The one-dimensional exponential model of [He–H–H]⁺

Three electrons on a continuous line repel by w(r) = exp(−r/3), in atomic units. Fixed nuclei of charges 2, 1 and 1 at x = −2.75, −1.25 and 2.75 attract each with v(x) = −2 exp(−|x + 2.75|/3) − exp(−|x + 1.25|/3) − exp(−|x − 2.75|/3). E is the lowest doublet, and E′ the second doublet. Nuclear repulsion is not included.

Bounds, including those on v, orbital energies and Onsager's cost, are rounded outwards (lower ones down, upper ones up). Gaps and the percentage recovered come from the printed numbers.

Cutting the line at ±13 with Neumann conditions can only lower E, and v ≥ −0.091 outside. With one, two or three electrons out there, their repulsion dropped and the rest bounded as below, the energy is at least −3.904 − 0.091 = −3.995, −2.305 − 2 × 0.091 = −2.487 or −3 × 0.091 = −0.273. So a lower bound for |x| < 13 holds on the whole line, up to −3.995.

At the nuclei, v(−2.75) = −2 − exp(−0.5) − exp(−11/6) = −2.766, v(−1.25) = −2 exp(−0.5) − 1 − exp(−4/3) = −2.477 and v(2.75) = −2 exp(−11/6) − exp(−4/3) − 1 = −1.583. Inside the cuts, orbitals 1 to 5 have energies of at least −2.305, −1.724, −1.367, −1.101, −0.818. Dropping w gives E ≥ −2 × 2.305 − 1.724 = −6.334.

Onsager: w is positive definite, so the three electrons with countercharges 1.2, 0.9 and 0.5 at −2.75, −1.25 and 2.75 have energy ≥ 0, self-terms included. In place of their repulsion, v becomes −0.8 exp(−|x + 2.75|/3) − 0.1 exp(−|x + 1.25|/3) − 0.5 exp(−|x − 2.75|/3), at a cost of ½(3 + 1.2² + 0.9² + 0.5²)w(0) + 1.08w(1.5) + 0.45w(4) + 0.6w(5.5) ≤ 3.620. The new levels inside the cuts give E ≥ −2 × 0.675 − 0.481 − 3.620 = −5.451, recovering 57% of w's effect (about 1.55).

A preliminary trial state gives E ≤ −4.78. Bazley's inequality w ≥ P[P(w + c)⁻¹P]⁻¹P − c holds for any projection P and shift c > 0. If P keeps the orbital products with energy under the cutoff −4.78 + 3c, all others stay at or above −4.78, and a finite matrix gives the bound. Projected singly, the pairs in the orbitals (1,1,2), even or odd under exchange, would trade means for harmonic means:
pair | number | ⟨w⟩ | 1/⟨1/(w + 0.2)⟩ − 0.2
(1,1) even | 1 | 0.733 | 0.697
(1,2) odd | 1.5 | 0.587 − 0.091 ≈ 0.496 | 0.461
(1,2) even | 0.5 | 0.587 + 0.091 ≈ 0.678 | 0.622
First order is about −6.334 + 0.733 + 1.5 × 0.496 + 0.5 × 0.678 ≈ −4.518. The cutoff −4.18 keeps 41 doublets and gives −4.787. The best trial state's main configurations in the first eight orbitals have these uncertified weights.
orbitals | energy | in that matrix's lowest state | in the best trial state
(1,1,3) | −2 × 2.305 − 1.367 = −5.977 | 0.4730 | 0.4715
(1,1,2) | −2 × 2.305 − 1.724 = −6.334 | 0.3162 | 0.3146
(1,1,4) | −2 × 2.305 − 1.101 = −5.711 | 0.1560 | 0.1564
(1,2,3) | −2.305 − 1.724 − 1.367 = −5.396 | 0.0244 | 0.0242
(1,1,5) | −2 × 2.305 − 0.818 = −5.428 | 0.0142 | 0.0140
(1,3,4) | −2.305 − 1.367 − 1.101 = −4.773 | 0.0046 | 0.0054
(2,2,3) | −2 × 1.724 − 1.367 = −4.815 | 0.0027 | 0.0033
all others | – | 0.0089 | 0.0106

Rayleigh–Ritz with walls at ±13 gives upper bounds, and gaps are relative to w's effect, 1.55.
c | cutoff | Neumann states | lower | upper | gap | time
0.2 | −4.18 | 41 | −4.7862 | −4.7798 | 0.41% | 60 ms
0.5 | −3.28 | 121 | −4.7836 | −4.7814 | 0.14% | 90 ms
1 | −1.78 | 494 | −4.78264 | −4.78187 | 0.050% | 0.23 s
1.5 | −0.28 | 1281 | −4.78235 | −4.78196 | 0.025% | 1.3 s
So −4.78235 ≤ E ≤ −4.78196. The trial state has ⟨Σw⟩ ≈ 1.22 and largest natural occupations 1.982, 0.999, 0.016, 0.002, with 1.33, 0.84 and 0.83 electrons nearest to x = −2.75, −1.25 and 2.75.

The same method encloses the other state.
state | bound without w (inside the cuts) | main orbitals and weight | lower | upper | minus E
second doublet | −5.977 | (1,1,2), 53% | −4.53821 | −4.53778 | [0.24375, 0.24457]

Moving the three nuclei gives:
spacings | nuclear repulsion | that plus E | E′ − E
0.5, 3 | 2w(0.5) + w(3) + 2w(3.5) = 2.6836 | [−2.7260, −2.7249] | [0.3463, 0.3485]
1, 3.5 | 2w(1) + w(3.5) + 2w(4.5) = 2.1907 | [−2.90301, −2.90213] | [0.29578, 0.29763]
1.5, 4 | 2w(1.5) + w(4) + 2w(5.5) = 1.796418 | [−2.98594, −2.98554] | [0.24375, 0.24457]
2, 4.5 | 2w(2) + w(4.5) + 2w(6.5) = 1.4791 | [−3.01608, −3.01540] | [0.19908, 0.20126]
3, 5.5 | 2w(3) + w(5.5) + 2w(8.5) = 1.0133 | [−3.0047, −3.0036] | [0.1368, 0.1392]
So along this path the total has a local minimum between (1.5, 4) and (3, 5.5).